Concavity in a coupling for the quantum Fredrickson–Andersen model on a tetrahedron

The bonds ⟨ij⟩ are 1–2, 1–3, 1–4, 2–3, 2–4, 3–4. Each site is 0 or 1 (excited, at energy δ), and at least one is excited. A site flips with amplitude −g times its number of excited neighbours. Bound the lowest eigenvalue E(δ) over the whole range given, and at its midpoint the ground-state mean O of dH/dδ, which is the number of excited sites.
  (a) g = 1; 3 ≤ δ ≤ 9
  (b) g = 1; 7 ≤ δ ≤ 9
  (c) g = 1; 5 ≤ δ ≤ 11
  (d) g = 1; 0 ≤ δ ≤ 2

Bounds are rounded outwards (lower ones down, upper ones up). Percentages come from the rounded numbers as printed.

(a) No off-diagonal element is positive, so by Perron–Frobenius some ground state is nonnegative and has every symmetry. Up to the site permutations (1 2 3 4) and (1 2), the amplitudes (with their weights) are ψ₁ on 1000 (4), ψ₂ on 1100 (6), ψ₃ on 1110 (4), ψ₄ on 1111 (1). The weight w counts the configurations that share an amplitude. H is symmetric for the squared norm Σ wψ², and ⟨H⟩ = Σ wψ(Hψ)/Σ wψ². On the amplitudes, H acts as
  (Hψ)₁ = δψ₁ − 3ψ₂
  (Hψ)₂ = −2ψ₁ + 2δψ₂ − 4ψ₃
  (Hψ)₃ = −6ψ₂ + 3δψ₃ − 3ψ₄
  (Hψ)₄ = −12ψ₃ + 4δψ₄

For any positive ψ, the lowest level is a weighted average of the entry-by-entry ratios Hψ/ψ, as the overlap of ψ with that nonnegative ground state shows. So the least ratio is a lower bound (Barta). Barta's bound at the two ends:
  at δ = 3, ψ = (1, 1, 1, 1) gives Hψ = (0, 0, 0, 0) and E ≥ 0
  at δ = 9, ψ = (58, 14, 5, 3) gives Hψ = (480, 116, 42, 48) and E ≥ 240/29 ≥ 8.27
A minimum of linear functions is concave, so in between E lies above the chord through these bounds: E ≥ −4.134 + 1.378δ, with its left end kept and its slope rounded down.

The trial state (15, 6, 3, 2) gives
  E ≤ [−1080 − 1512 − 504 − 72 + (900 + 432 + 108 + 16)δ]/(900 + 216 + 36 + 4) = (−3168 + 1456δ)/1156,
so 4.134 ≤ E(6) ≤ 4.82. The midpoint's ground state is a trial state at both ends, so E(midpoint ± s) ≤ E(midpoint) ± sO. Thus (8.27 − 4.82)/3 ≤ O ≤ (4.82)/3, or 1.150 ≤ O ≤ 1.607. Numerically (uncertified) E(6) ≈ 4.815 and O ≈ 1.261, so the range is 36% of |O|.

(b) Now
  (Hψ)₁ = δψ₁ − 3ψ₂
  (Hψ)₂ = −2ψ₁ + 2δψ₂ − 4ψ₃
  (Hψ)₃ = −6ψ₂ + 3δψ₃ − 3ψ₄
  (Hψ)₄ = −12ψ₃ + 4δψ₄

Barta's bound at the two ends:
  at δ = 7, ψ = (6, 2, 1, 1) gives Hψ = (36, 12, 6, 16) and E ≥ 6
  at δ = 9, ψ = (58, 14, 5, 3) gives Hψ = (480, 116, 42, 48) and E ≥ 240/29 ≥ 8.27
The chord gives E ≥ −1.945 + 1.135δ.

The trial state (15, 4, 2, 1) gives
  E ≤ [−720 − 912 − 216 − 24 + (900 + 192 + 48 + 4)δ]/(900 + 96 + 16 + 1) = (−1872 + 1144δ)/1013,
so 7.135 ≤ E(8) ≤ 7.19. The ends then give (8.27 − 7.19) ≤ O ≤ (7.19 − 6), or 1.080 ≤ O ≤ 1.190. Numerically E(8) ≈ 7.174 and O ≈ 1.123, so the range is 9.8% of |O|.

(c) Now
  (Hψ)₁ = δψ₁ − 3ψ₂
  (Hψ)₂ = −2ψ₁ + 2δψ₂ − 4ψ₃
  (Hψ)₃ = −6ψ₂ + 3δψ₃ − 3ψ₄
  (Hψ)₄ = −12ψ₃ + 4δψ₄

Barta's bound at the two ends:
  at δ = 5, ψ = (45, 23, 15, 11) gives Hψ = (156, 80, 54, 40) and E ≥ 52/15 ≥ 3.46
  at δ = 11, ψ = (36, 7, 2, 1) gives Hψ = (375, 74, 21, 20) and E ≥ 125/12 ≥ 10.41
The chord gives E ≥ −2.33 + 1.158δ, with its left end kept and its slope rounded down.

The trial state (15, 4, 2, 1) gives
  E ≤ [−720 − 912 − 216 − 24 + (900 + 192 + 48 + 4)δ]/(900 + 96 + 16 + 1) = (−1872 + 1144δ)/1013,
so 6.934 ≤ E(8) ≤ 7.19. The ends then give (10.41 − 7.19)/3 ≤ O ≤ (7.19 − 3.46)/3, or 1.073 ≤ O ≤ 1.244. Numerically E(8) ≈ 7.174 and O ≈ 1.123, so the range is 15% of |O|.

(d) Now
  (Hψ)₁ = δψ₁ − 3ψ₂
  (Hψ)₂ = −2ψ₁ + 2δψ₂ − 4ψ₃
  (Hψ)₃ = −6ψ₂ + 3δψ₃ − 3ψ₄
  (Hψ)₄ = −12ψ₃ + 4δψ₄

Barta's bound at the two ends:
  at δ = 0, ψ = (9, 22, 39, 59) gives Hψ = (−66, −174, −309, −468) and E ≥ −468/59 ≥ −7.94
  at δ = 2, ψ = (20, 29, 36, 42) gives Hψ = (−47, −68, −84, −96) and E ≥ −2.35
The chord gives E ≥ −7.94 + 2.795δ.

The trial state (1, 2, 3, 4) gives
  E ≤ [−24 − 168 − 288 − 144 + (4 + 48 + 108 + 64)δ]/(4 + 24 + 36 + 16) = (−624 + 224δ)/80,
so −5.145 ≤ E(1) ≤ −5. The ends then give (−2.35 + 5) ≤ O ≤ (−5 + 7.94), or 2.650 ≤ O ≤ 2.940. Numerically E(1) ≈ −5.000 and O ≈ 2.800, so the range is 10% of |O|.